Bounds on ground-state correlations in the extended Hubbard model on the diamond chain at n = 1

Spin-½ electrons move on an infinite one-dimensional lattice with sites A, B and C in each cell. Each cell's bonds, with the far end's cell offset in brackets, are A–B, A–C, B–A(1), C–A(1). Coordination numbers are 4 for A, and 2 for B and C.

  H = Σ_bonds [−t T_ij + V q_i q_j] + Σ_sites (U/2) q_i²,

with T_ij = Σ_σ (c†_iσ c_jσ + h.c.) and q_i = n_i − 1. Here t = 1, V = 3 and U = 10. There is n = 1 electron per site, and e is the ground-state energy per site. What can be proved about ⟨q(B0)²⟩ and ⟨T(A0,B0)⟩ and about other local means, in any ground state averaged over the translations and point symmetries of H? Sites are named by position, so B1 is site B of cell 1.

Bounds and proved ranges are rounded outwards (lower ends down, upper ends up), and a tiny safety margin can shift even round values. Percentages and ratios come from the printed numbers.

Averaging also over spin rotations and the particle–hole symmetry changes none of the means bounded here. The state's expectation values (moments) have the given density, and obey four more kinds of constraint. Minimizing and maximizing a mean over all symmetric moments that do so is a semidefinite program, whose dual certifies the range.

Positivity: ⟨O†O⟩ ≥ 0 for every O on one bond, and for all linear combinations of the following. Operators are taken from windows: those of radius 0 to 4, counted in bonds, around the site A0 hold 1, 5, 7, 11 and 13 sites. The largest supplies c_i; b_i. That of radius 3 supplies S_i; {n_i, n_i²}; c_i c_i; c†_i c_j; c_i c_j; q_i c_j; S_i c_j; c†_i c_j c_j; S_i S_j; q_i c_l. Here a pair i, j is a bond; l is two bonds from i; b_iσ = (2n_i,−σ − 1)c_iσ; S is the spin. Adjoints and all spin components are included. Positivity is also imposed for all O on the sites A0 B0 C0 A1. These involve 800 moments and give e ≥ −0.4413.

Energy: a ground state lies below every trial state. Uncorrelated sites, filled at random so as to minimize just the on-site terms, have energy 0. A Hartree–Fock state (local spins up to 0.47, a net spin of 0.17 per site) gives e ≤ −0.3521. Matrix-product states of bond dimension 16 and 40 give e ≤ −0.4060 and −0.4066, the last with Sᶻ = 1/2 per cell. So the moments' energy is held below −0.4066.

Stationarity: ⟨[H, O]⟩ = 0 for every number-conserving O. A search among O of low degree gave nine independent equations with no new moments, raising the bound to −0.4398.

Stability: the state is a ground state of H − μN for some chemical potential μ, so ⟨O†[H − μN, O]⟩ ≥ 0. This is imposed for linear combinations of one-site operators from the window of radius 3. Particle–hole symmetry allows μ = 0, so they may add or remove particles. For Hermitian O it is the sum rule ⟨[O, [H, O]]⟩ ≥ 0:
  O = q(B0) gives 2⟨T(A0,B0)⟩ ≥ 0.

The table has the proved ranges as constraints are added, and then as some are weakened again.
constraints | ⟨q(B0)²⟩ | ⟨T(A0,B0)⟩ | seconds
single bonds and energy | 0.006 to 0.933 | 0.309 to 2.000 | <0.1
positivity and energy | 0.041 to 0.137 | 0.444 to 0.707 | 6
+ stationarity | 0.061 to 0.120 | 0.510 to 0.638 | 6
+ stability | 0.061 to 0.120 | 0.510 to 0.638 | 6
all four, with the mean-field ceiling −0.3521 | 0.049 to 0.176 | 0.433 to 0.679 | 6
no energy ceiling | 0.000 to 0.946 | −0.001 to 0.844 | 5
no energy ceiling and no stability | 0.000 to 1.000 | −0.892 to 0.896 | 5
For ⟨q(B0)²⟩, stationarity narrows the range by 39%. With no ceiling it is 16 times as wide, and there stability cuts 5.4% of the range. For ⟨T(A0,B0)⟩, stationarity narrows the range by 51%. With no ceiling it is 6.6 times as wide, and there stability cuts 53% of the range.

With all constraints, and P_ij = c†_i↑ c†_i↓ c_j↓ c_j↑ + h.c., the proved ranges are these, beside uncertified values.
mean | bonds apart | proved range | best trial state | mean field
⟨q(B0)²⟩ | 0 | 0.061 to 0.120 | 0.069 | 0.064
⟨q(A0)²⟩ | 0 | 0.116 to 0.202 | 0.130 | 0.124
⟨T(A0,B0)⟩ | 1 | 0.510 to 0.638 | 0.542 | 0.490
⟨S(A0)·S(B0)⟩ | 1 | −0.329 to −0.222 | −0.305 | −0.225
⟨S(B0)·S(C1)⟩ | 2 | −0.225 to 0.250 | 0.191 | 0.218
⟨S(A0)·S(A1)⟩ | 2 | −0.068 to 0.206 | 0.140 | 0.188
⟨S(B0)·S(C0)⟩ | 2 | −0.047 to 0.220 | 0.216 | 0.218
⟨q(A0) q(B0)⟩ | 1 | −0.081 to −0.028 | −0.033 | −0.030
⟨q(B0) q(C0)⟩ | 2 | −0.014 to 0.039 | −0.002 | −0.002
⟨q(B0) q(C1)⟩ | 2 | −0.019 to 0.047 | 0.0002 | −0.0004
⟨q(A0) q(A1)⟩ | 2 | −0.033 to 0.061 | 0.002 | −0.002
⟨P(A0,B0)⟩ | 1 | 0.022 to 0.047 | 0.031 | 0.030

The sign of the spin correlation is antiferromagnetic for ⟨S(A0)·S(B0)⟩, and left open for ⟨S(B0)·S(C1)⟩, ⟨S(A0)·S(A1)⟩ and ⟨S(B0)·S(C0)⟩. The ranges exclude the mean-field value of ⟨T(A0,B0)⟩. The energy itself is known to 8.2% of the 0.4066 gained over the uncorrelated sites: −0.4398 ≤ e ≤ −0.4066.